Casimir inequalities for the spin-(½, 1, 3/2) Heisenberg triangular tube

Each cell n ∈ ℤ has spins aₙ, bₙ and cₙ of lengths ½, 1 and 3/2 (ħ = 1), and

H = Σₙ [aₙ·aₙ₊₁ + bₙ·bₙ₊₁ + cₙ·cₙ₊₁ + aₙ·bₙ + bₙ·cₙ + aₙ·cₙ].

Bound the ground-state energy per cell, e, in exact rationals by adding angular momenta.

Bounds are rounded outwards (lower ones down, upper ones up), but a fraction's decimal after ≈ is rounded to the nearest. The gap and percentages come from the printed bounds, and the one after “at most” is rounded up.

Averaged over n, let x = ⟨aₙ·aₙ₊₁⟩, y = ⟨bₙ·bₙ₊₁⟩, z = ⟨cₙ·cₙ₊₁⟩, u = ⟨aₙ·bₙ⟩, v = ⟨bₙ·cₙ⟩ and w = ⟨aₙ·cₙ⟩, so that e = x + y + z + u + v + w. A block here is two groups of spins, with one coupling inside each and one between them. The pairs in a group of total length A add up to [A(A + 1) − Σs(s + 1)]/2, and groups of lengths A ≥ B have a scalar product in [−B(A + 1), AB]. A block's lowest level, averaged over its images under the lattice's symmetries, is a linear inequality on the means, and a linear program combines these.

Single bonds give x ≥ −3/4, y ≥ −2, z ≥ −15/4, u ≥ −1, v ≥ −5/2 and w ≥ −5/4, so e ≥ −3/4 − 2 − 15/4 − 1 − 5/2 − 5/4 = −45/4 = −11.25.

Blocks of three spins:
- a₂·(a₁ + a₃) ≥ −½×(1 + 1), so x ≥ −1/2 (the last optimum had −3/4).
- b₂·(b₁ + b₃) ≥ −1×(2 + 1), so y ≥ −3/2 (was −2).
- b₁·(c₁ + b₂) ≥ −1×(5/2 + 1), so y + v ≥ −7/2 (was −9/2).
- c₂·(c₁ + c₃) ≥ −3/2×(3 + 1), so z ≥ −3 (was −15/4).
- With b₁ + c₁ of length ½, 3/2 or 5/2, 3 a₁·(b₁ + c₁) + b₁·c₁ is at least −9/4 − 5/2 = −19/4, −15/4 − 1 = −19/4 or −21/4 + 3/2 = −15/4, so 3u + v + 3w ≥ −19/4 (was −37/4).
Then e = x + (1/3)y + (2/3)(y + v) + z + (1/3)(3u + v + 3w) ≥ −1/2 − 1/2 − 7/3 − 3 − 19/12 = −95/12 ≈ −7.9167. An optimal point is x = −1/2, y = −3/2, z = −3, u = 0, v = −2, w = −11/12.

Blocks of four spins:
- b₂·(b₁ + c₂ + b₃) ≥ −1×(7/2 + 1), so 2y + v ≥ −9/2 (was −5).
- c₂·(c₁ + b₂ + c₃) ≥ −3/2×(4 + 1), so 2z + v ≥ −15/2 (was −8).
Then e = x + (1/2)(2y + v) + (2/3)z + (1/6)(2z + v) + (1/3)(3u + v + 3w) ≥ −1/2 − 9/4 − 2 − 5/4 − 19/12 = −91/12 ≈ −7.5833. An optimal point is x = −1/2, y = −3/2, z = −3, u = −1/3, v = −3/2, w = −3/4. Such blocks of five or six gain nothing in x, y, z, u, v and w alone.

Bring in the uncoupled p = ⟨aₙ·cₙ₊₁ + cₙ·aₙ₊₁⟩/2 and q = ⟨aₙ·bₙ₊₁ + bₙ·aₙ₊₁⟩/2, which must cancel in the end:
- a₂·(a₁ + c₂ + a₃) ≥ −½×(5/2 + 1), so 2x + w ≥ −7/4.
- With a₂ + b₂ of length ½ or 3/2, (a₂ + b₂)·(b₁ + c₂ + b₃) + 3 a₂·b₂ is at least −9/4 − 3 = −21/4 or −27/4 + 3/2 = −21/4, so 2y + 3u + v + w + 2q ≥ −21/4.
- With a₂ + c₂ of length 1 or 2, 2 (a₂ + c₂)·(c₁ + b₂ + c₃) + 5 a₂·c₂ is at least −10 − 25/4 = −65/4 or −20 + 15/4 = −65/4, so 4z + 2u + 2v + 5w + 4p ≥ −65/4.
- With b₁ + c₁ of length ½, 3/2 or 5/2, −3 a₂·(b₁ + c₁) + b₁·c₁ is at least −3/4 − 5/2 = −13/4, −9/4 − 1 = −13/4 or −15/4 + 3/2 = −9/4, so v − 3p − 3q ≥ −13/4.
Then e = (3/4)x + (1/8)(2x + w) + (1/3)y + (1/4)(2y + 3u + v + w + 2q) + (1/12)(2y + v) + (1/8)(4z + 2u + 2v + 5w + 4p) + (1/4)(2z + v) + (1/6)(v − 3p − 3q) ≥ −3/8 − 7/32 − 1/2 − 21/16 − 3/8 − 65/32 − 15/8 − 13/24 = −347/48 ≈ −7.2292. An optimal point is x = −1/2, y = −3/2, z = −3, u = 1/48, v = −3/2, w = −3/4, p = 59/96, q = −1/32.

Bring in the uncoupled r = ⟨bₙ·cₙ₊₁ + cₙ·bₙ₊₁⟩/2 and t = ⟨cₙ·cₙ₊₂⟩, which must cancel in the end:
- With c₁ + a₂ + b₂ + c₃ of length ½, 3/2, 5/2, 7/2 or 9/2, 3 c₂·(c₁ + a₂ + b₂ + c₃) + c₁·a₂ + c₁·b₂ + c₁·c₃ + a₂·b₂ + a₂·c₃ + b₂·c₃ is at least −17/2, −29/2, −33/2, −35/2 or −35/2, so 6z + u + 3v + 3w + 2p + 2r + t ≥ −35/2.
- With a₂ + b₂ of length ½ or 3/2, −c₁·(a₂ + b₂) + a₂·b₂ is at least −3/4 − 1 = −7/4 or −9/4 + 1/2 = −7/4, so u − p − r ≥ −7/4.
- With a₁ + c₁ of length 1 or 2, −2 b₂·(a₁ + c₁) + a₁·c₁ is at least −2 − 5/4 = −13/4 or −4 + 3/4 = −13/4, so w − 2q − 2r ≥ −13/4.
- c₁·c₃ ≤ 3/2×3/2, so t ≤ 9/4.
Then e = (3/4)x + (1/8)(2x + w) + (1/6)y + (1/4)(2y + 3u + v + w + 2q) + (1/6)(2y + v) + (1/6)(6z + u + 3v + 3w + 2p + 2r + t) + (1/12)(u − p − r) + (1/12)(v − 3p − 3q) + (1/8)(w − 2q − 2r) − (1/6)t ≥ −3/8 − 7/32 − 1/4 − 21/16 − 3/4 − 35/12 − 7/48 − 13/48 − 13/32 − 3/8 = −337/48 ≈ −7.0208. An optimal point is x = −1/2, y = −3/2, z = −131/48, u = −1/24, v = −3/2, w = −3/4, p = 25/48, q = 1/16, r = 19/16, t = 9/4.

All two-group blocks of up to six among seven consecutive spins (ordered a₁, b₁, c₁, a₂, …), with 15 unknowns, give e ≥ −6.8494 from 14 inequalities, a separate certificate that is not printed. The uncoupled p, q, r and t were picked with hindsight, by trying subsets of the means in this program's certificate.

From above, take products of blocks in which two groups at full length are coupled to their least total spin. The projection theorem gives the moments, and a bond between blocks has their product. Periods of 1, 2 and 3 cells were searched.
- Single spins, repeated every two cells: point a₁, b₁, c₂ up and c₁, a₂, b₂ down. Then x = −1/4, y = −1, z = −9/4, u = 1/2, v = −3/2 and w = −3/4, so e ≤ −21/4 = −5.25.
- Pairs: nothing lower was found.
- Up to four spins: nothing lower was found.

Numerically, weighted clusters of 8 spins certify e ≥ −6.912 (0.3 s for the best cluster tried), and a matrix-product state of bond dimension 32 certifies e ≤ −6.406 (1 s). The gap between the rational bounds −6.8494 (from all two-group blocks) and −21/4 is 1.60, about 25% of |e| ≈ 6.406. By the numerical bounds, the rational lower bound's own error is at most 28% of that gap.

The matrix-product state has x = −0.381, y = −1.236, z = −2.552, u = 0.316, v = −1.746, w = −0.807, p = 0.597, q = −0.286, r = 1.333 and t = 1.847 (uncertified). Its excess over −337/48, which includes its own error, is the sum of each inequality's slack times its multiplier:

inequality | slack | multiplier | product
x ≥ −1/2 | 0.119 | 3/4 | 0.089
2x + w ≥ −7/4 | 0.181 | 1/8 | 0.023
y ≥ −3/2 | 0.264 | 1/6 | 0.044
2y + 3u + v + w + 2q ≥ −21/4 | 0.601 | 1/4 | 0.150
2y + v ≥ −9/2 | 0.282 | 1/6 | 0.047
6z + u + 3v + 3w + 2p + 2r + t ≥ −35/2 | 0.552 | 1/6 | 0.092
u − p − r ≥ −7/4 | 0.136 | 1/12 | 0.011
v − 3p − 3q ≥ −13/4 | 0.571 | 1/12 | 0.048
w − 2q − 2r ≥ −13/4 | 0.349 | 1/8 | 0.044
t ≤ 9/4 | 0.403 | 1/6 | 0.067

These products, from the rounded means, add up to 0.615.

With coupling J on the w bonds, e = x + y + z + u + v + Jw. Keep to coupled pairs. Other blocks then matter too, and give 5u + 3v + 3w ≥ −35/4, 2x + u ≥ −3/2, 2y + u ≥ −7/2, 2y + u + v ≥ −5, 2z + w ≥ −27/4 and 2z + v + w ≥ −33/4.

J | optimal x, y, z, u, v, w | e ≥
0 to 1 | −1/2, −3/2, −3, −1/2, −3/2, −7/12 | −7 − (7/12)J
1 to 2 | −1/2, −3/2, −3, −1/3, −3/2, −3/4 | −41/6 − (3/4)J
2 to 4 | −1/4, −3/2, −11/4, 1/6, −3/2, −5/4 | −35/6 − (5/4)J